LiB⁷⁺ at a bond length of 3, lowest π state: a lower bound from the local energy, built term by term

An electron moves around two fixed nuclei on the z axis: A, of charge 5, at z = −1.5, and B, of charge 3, at z = 1.5. The boron nucleus is A, not B. The electron's distances are a from A and b from B. E is the lowest level with angular momentum 1 about the z axis. In atomic units, without the constant Coulomb energy between A and B,
  H = −∇²/2 + V, with V = −5/a − 3/b.
A large variational calculation gives E ≈ −4.11146 (computed), and the continuum for this symmetry starts at 0. The task is to prove a lower bound without a basis set.

Use the prolate spheroidal coordinates λ = (a + b)/3 and μ = (a − b)/3, and let p = λ² − μ², so that λ ≥ 1, −1 ≤ μ ≤ 1 and V = 4μ/(3p) − 16λ/(3p). The lowest state is unique and has no nodes beyond those that its symmetry forces, so it is χ times a function of λ and μ, where χ = x + iy. As ∇²χ = 0, ∇²(χf) = χΔf, where Δf = ∇²f + 2∇χ·∇f/χ. Then
  |∇λ|² = 4(λ² − 1)/(9p), |∇μ|² = 4(1 − μ²)/(9p), ∇λ·∇μ = 0, Δλ = 16λ/(9p), Δμ = −16μ/(9p).

The local energy of φ = χ exp(−S) is
  W = Hφ/φ = V + ΔS/2 − |∇S|²/2.
For any state ψ of this form, integration by parts gives ⟨ψ|H − W|ψ⟩ = ∫|∇ψ − ψ∇φ/φ|²/2 ≥ 0, so E ≥ inf W (Barta's inequality). Here S must be finite inside the region. It may have cusps, but no kink across a surface, which would add a delta function to W. W is concave in the coefficients of S, so optimizing them is a convex problem with one constraint for each configuration, and only a few constraints are active. Adding a multiple of f to S changes W at the rate Δf/2 − ∇S·∇f. It can raise the best bound by at most its coefficient times the sum of these rates, weighted by the active constraints' Lagrange multipliers. Limits are for ε → 0⁺. Where W diverges, the constraint is that its leading coefficient is not negative, and the rates are those of that coefficient. The rates use the printed coefficients. Multipliers and optimized values are only computed. The multipliers add up to 1, apart from those where W diverges, and negligible ones are left out. “Proved” means that W ≥ the bound, with its denominators cleared, was verified rigorously for all configurations by Bernstein subdivision. Proved bounds are rounded down, and the gaps and their percentages come from the bounds and E as printed.

Start with S = αλ + βμ, for which
  W = −2α²(λ² − 1)/(9p) − 2β²(1 − μ²)/(9p) + 8(α − 6)λ/(9p) + 4(3 − 2β)μ/(9p).
With β = 1.5 and α = 6, E ≥ −8 is proved, which leaves a gap of 3.9 to the computed E.
At the optimum, the active constraints are:
  (1) λ = 2, μ = 1 (on the axis, 1.5 from B): W = −2α²/9 + 16α/27 − 8β/27 − 28/9, multiplier 1
  (2) λ = 1, μ = ε − 1 (at A): εW → 4α/9 + 4β/9 − 10/3, multiplier 2.7
  (3) λ = 1 + ε, μ = 1 (at B): εW → 4α/9 − 4β/9 − 2, multiplier 2
Constraint (1) lies on μ = 1, where
  W = −2α²/9 + 4(3 − 2β)/(9(λ² − 1)) + 8(α − 6)λ/(9(λ² − 1)).

Each new term comes from a scan of simple ones, with constants sized from the variational wave function. Every candidate in turn is added, with all the coefficients roughly optimized, and one is picked by how much of the gap it closes, with a penalty for a long Δf. The other candidates shown are sampled afterwards, favouring those that gain, but leaving out any that beat it or nearly tie. Pairs of the candidates shown are tried too, though some may be skipped. A pair is kept only if it looks clearly better than those tried that include the term picked and have no tiny coefficient. The search also tries dropping a term that it added earlier, or changing any constant in it. These tries are reported only when they are adopted.

Round 1. About 45 candidates are tried for a term γf, including these:
  f = 1/λ², Δf = −8(3/λ⁴ + 1/λ²)/(9p).
  f = μ²/(1 + λ), Δf = −8(6μ² − 1)/(9(1 + λ)(λ² − μ²)).
  f = μ²/(5 + λ), Δf = (8(1 − 5μ²)/(5 + λ) − 16λμ²/(5 + λ)² + 8μ²(λ² − 1)/(5 + λ)³)/(9p).
  f = μ⁴, Δf = 16(3μ² − 7μ⁴)/(9p).
  f = 1/(1.5 − μ), Δf = (8(1 − μ²)/(1.5 − μ)³ − 16μ/(1.5 − μ)²)/(9p).
One more from the sample is left out, because its weighted sum of rates is unreliable.
With all the coefficients optimized again:
  f | rates at (1), (2), (3) | weighted sum | best γ | bound
  1/λ² | 0.60, −0.89, −0.89 | −3.6 | no gain (meaning under about 1% of what is left to gain)
  μ²/(1 + λ) | 0.049, −0.56, −0.56 | −2.6 | −2.7 | −4.35
  μ²/(5 + λ) | −0.041, −0.16, −0.16 | −0.79 | −7.3 | −4.31
  μ⁴ | −1.2, −1.8, −1.8 | −9.7 | −0.65 | −4.53
  1/(1.5 − μ) | −1.2, 0.071, −1.8 | −4.6 | −2.7 | −4.14
Keep 1/(1.5 − μ), so that S = αλ + βμ + γ/(1.5 − μ).
With γ = −2.7, β = 4.076 and α = 3.93, E ≥ −4.138 is proved, which leaves a gap of 0.027.
At the optimum, the active constraints are:
  (1) λ = 1.286, μ = −0.66 (0.94 from A): multiplier 0.83
  (2) λ = 1.29, μ = −1 (on the axis, 0.44 from A): multiplier 0.15
  (3) λ = 1.288, μ = 0.64 (0.97 from B): multiplier 0.02
Constraint (2) lies on μ = −1, where
  W = −2α²/9 + 4(50β + 8γ − 75)/(225(λ² − 1)) + 8(α − 6)λ/(9(λ² − 1)).

Round 2. About 40 candidates are tried for a term δf, including these:
  f = ln(0.5 + λ), Δf = (16λ/(0.5 + λ) − 4(λ² − 1)/(0.5 + λ)²)/(9p).
  f = λ/(1 + λ), Δf = 8/(9(1 + λ)(λ² − μ²)).
  f = λμ², Δf = 8(λ − 3λμ²)/(9p).
  f = ln(λ), Δf = 4(1/λ² + 3)/(9p).
  f = ln(2 + λ − μ), Δf = (16(λ + μ)/(2 + λ − μ) + 4(μ² − λ²)/(2 + λ − μ)²)/(9p).
  f = ln(0.5 + λ² − μ²), Δf = (16(λ² − μ² − λ⁴ + μ⁴)/(0.5 + λ² − μ²)² − 8(2 − 5λ² − 5μ²)/(0.5 + λ² − μ²))/(9p).
With all the coefficients optimized again:
  f | rates at (1), (2), (3) | weighted sum | best δ | bound
  ln(0.5 + λ) | −0.037, −0.081, −0.039 | −0.044 | −0.56 | −4.1135
  λ/(1 + λ) | −0.020, −0.041, −0.020 | −0.023 | −1.0 | −4.1143
  λμ² | 0.670, −3.47, −0.629 | 0.023 | no gain
  ln(λ) | −0.071, −0.15, −0.074 | −0.083 | −0.27 | −4.1155
  ln(2 + λ − μ) | 0.046, −0.33, 0.17 | −0.0079 | −0.94 | −4.1324
  ln(0.5 + λ² − μ²) | −0.49, 1.5, 0.095 | −0.18 | −0.0076 | −4.1364
Keep ln(0.5 + λ), so that S = αλ + βμ + γ/(1.5 − μ) + δ ln(0.5 + λ).
With δ = −0.556, γ = −2.67, β = 4.06 and α = 4.238, E ≥ −4.1136 is proved, which leaves a gap of 0.0021.
At the optimum, the active constraints are:
  (1) λ = 1.395, μ = −0.65 (1.1 from A): multiplier 0.57
  (2) λ = 1.4, μ = −1 (on the axis, 0.60 from A): multiplier 0.24
  (3) λ = 1, μ = −0.65 (between A and B, 0.53 from A): multiplier 0.17
  (4) λ = 1.398, μ = 0.63 (1.2 from B): multiplier 0.02
Constraint (3) lies on λ = 1, where
  W = 8(3α + 2δ − 18)/(27(1 − μ²)) + 4(3 − 2β)μ/(9(1 − μ²)) − 32γμ/(9(1 − μ²)(3 − 2μ)²) + 32γ/(9(3 − 2μ)³) − 2(β + 4γ/(3 − 2μ)²)²/9.

Round 3. About 30 candidates are tried for a term ηf, including these:
  f = μ⁵, Δf = 80(μ³ − 2μ⁵)/(9p).
  f = ln(0.2 + μ²), Δf = (8(1 − 5μ²)/(0.2 + μ²) + 16(μ⁴ − μ²)/(0.2 + μ²)²)/(9p).
  f = 1/λ².
  f = 1/λ, Δf = −8(1/λ³ + 1/λ)/(9p).
  f = μ/λ, Δf = −8(μ/λ³ + 3μ/λ)/(9p).
The rates are left out, because not all their weighted sums are reliable.
With all the coefficients optimized again:
  f | best η | bound
  μ⁵ | 0.00020 | −4.11347
  ln(0.2 + μ²) | no gain
  1/λ² | −0.0072 | −4.11282
  1/λ | −0.027 | −4.11279
  μ/λ | no gain
Keep 1/λ, so that S = αλ + βμ + γ/(1.5 − μ) + δ ln(0.5 + λ) + η/λ.
With η = −0.027, δ = −0.65, γ = −2.665, β = 4.0588 and α = 4.2743, E ≥ −4.11283 is proved, which leaves a gap of 0.0014.
At the optimum, the active constraints are:
  (1) λ = 1.564, μ = −0.65 (1.4 from A): multiplier 0.51
  (2) λ = 1.149, μ = −0.65 (0.75 from A): multiplier 0.38
  (3) λ = 1.15, μ = −1 (on the axis, 0.23 from A): multiplier 0.08
  (4) λ = 1.561, μ = 0.63 (1.4 from B): multiplier 0.03

Round 4. About 30 candidates are tried for a term ζf, including these:
  f = ln(1.1 + μ), Δf = (4(μ² − 1)/(1.1 + μ)² − 16μ/(1.1 + μ))/(9p).
  f = μ², Δf = 8(1 − 5μ²)/(9p).
  f = ln(λ² + μ²), Δf = 8(2 + 3λ² + 3μ²)/(9(λ² + μ²)²).
  f = ln(0.2 + μ²).
  f = μ⁵.
  f = 1/(1.1 + μ), Δf = (16μ/(1.1 + μ)² + 8(1 − μ²)/(1.1 + μ)³)/(9p).
  f = μ³, Δf = 8(μ − 3μ³)/(3p).
With all the coefficients optimized again:
  f | rates at (1), (2), (3), (4) | weighted sum | best ζ | bound
  ln(1.1 + μ) | −0.66, −1.5, 28, −0.22 | 1.3 | 0.00016 | −4.11267
  μ² | 0.330, 0.744, −5.51, −0.304 | 0.0011 | no gain
  ln(λ² + μ²) | −0.60, 0.99, −0.98, −0.82 | −0.033 | no gain
  ln(0.2 + μ²) | 0.25, 0.57, −4.6, −0.80 | −0.048 | −0.00075 | −4.11277
  μ⁵ | −0.49, −1.1, 14, 0.057 | 0.45 | 0.00019 | −4.11274
  1/(1.1 + μ) | 2.2, 4.9, −280, 0.14 | −19 | −0.000018 | −4.11265
  μ³ | −0.45, −1.0, 8.3, −0.16 | 0.050 | no gain
Keep 1/(1.1 + μ), so that S = αλ + βμ + γ/(1.5 − μ) + δ ln(0.5 + λ) + η/λ + ζ/(1.1 + μ).
With ζ = −0.00002, η = −0.03, δ = −0.658, γ = −2.664, β = 4.0577 and α = 4.2769, E ≥ −4.11268 is proved, which leaves a gap of 0.0012.
At the optimum, the active constraints are:
  (1) λ = 1.15, μ = −0.7 (0.68 from A): multiplier 0.48
  (2) λ = 1.563, μ = −0.94 (0.93 from A): multiplier 0.25
  (3) λ = 1.56, μ = −0.7 (1.3 from A): multiplier 0.22
  (4) λ = 1.152, μ = −0.94 (0.32 from A): multiplier 0.03
  (5) λ = 1.152, μ = 0.63 (0.78 from B): multiplier 0.02

Round 5. About 30 candidates are tried for a term κf, including these:
  f = μ⁴.
  f = 1/(2 + μ), Δf = (16μ/(2 + μ)² + 8(1 − μ²)/(2 + μ)³)/(9p).
  f = μ⁵.
  f = ln(0.5 + μ²), Δf = (8(1 − 5μ²)/(0.5 + μ²) + 16(μ⁴ − μ²)/(0.5 + μ²)²)/(9p).
  f = ln(0.2 + μ²).
  f = μ²/λ, Δf = 8(1/λ − μ²/λ³ − 6μ²/λ)/(9p).
With all the coefficients optimized again:
  f | rates at (1), (2), (3), (4), (5) | weighted sum | best κ | bound
  μ⁴ | 1.1, −1.2, 0.46, −4.2, −0.071 | 0.20 | 0.00078 | −4.11257
  1/(2 + μ) | 0.247, −0.342, 0.106, −1.20, 0.125 | 0.023 | 0.0067 | −4.11256
  μ⁵ | −1.18, 1.35, −0.507, 4.74, 0.124 | −0.20 | −0.00045 | −4.11261
  ln(0.5 + μ²) | 0.30, −0.57, 0.13, −2.0, −1.0 | −0.050 | −0.0056 | −4.11253
  ln(0.2 + μ²) | 0.26, −0.74, 0.11, −2.6, −1.8 | −0.15 | −0.0035 | −4.11238
  μ²/λ | 0.34, −0.12, 0.32, −2.8, −0.68 | 0.11 | no gain
Keep ln(0.2 + μ²), so that S = αλ + βμ + γ/(1.5 − μ) + δ ln(0.5 + λ) + η/λ + ζ/(1.1 + μ) + κ ln(0.2 + μ²).
With κ = −0.0035, ζ = −0.00007, η = −0.03, δ = −0.658, γ = −2.64, β = 4.0468 and α = 4.2767, E ≥ −4.11242 is proved, which leaves a gap of 0.00096.

In all, S = 4.2767λ + 4.0468μ − 2.64/(1.5 − μ) − 0.658 ln(0.5 + λ) − 0.03/λ − 0.00007/(1.1 + μ) − 0.0035 ln(0.2 + μ²)
gives E ≥ −4.11242. The gap is 0.025% of the first one, and 0.023% of the binding energy. Optimized, all the terms give −4.11238, and leaving out one that was added earlier would give:
  without 1/(1.5 − μ): −4.44
  without ln(0.5 + λ): −4.1181
  without 1/λ: −4.11311
  without 1/(1.1 + μ): −4.11277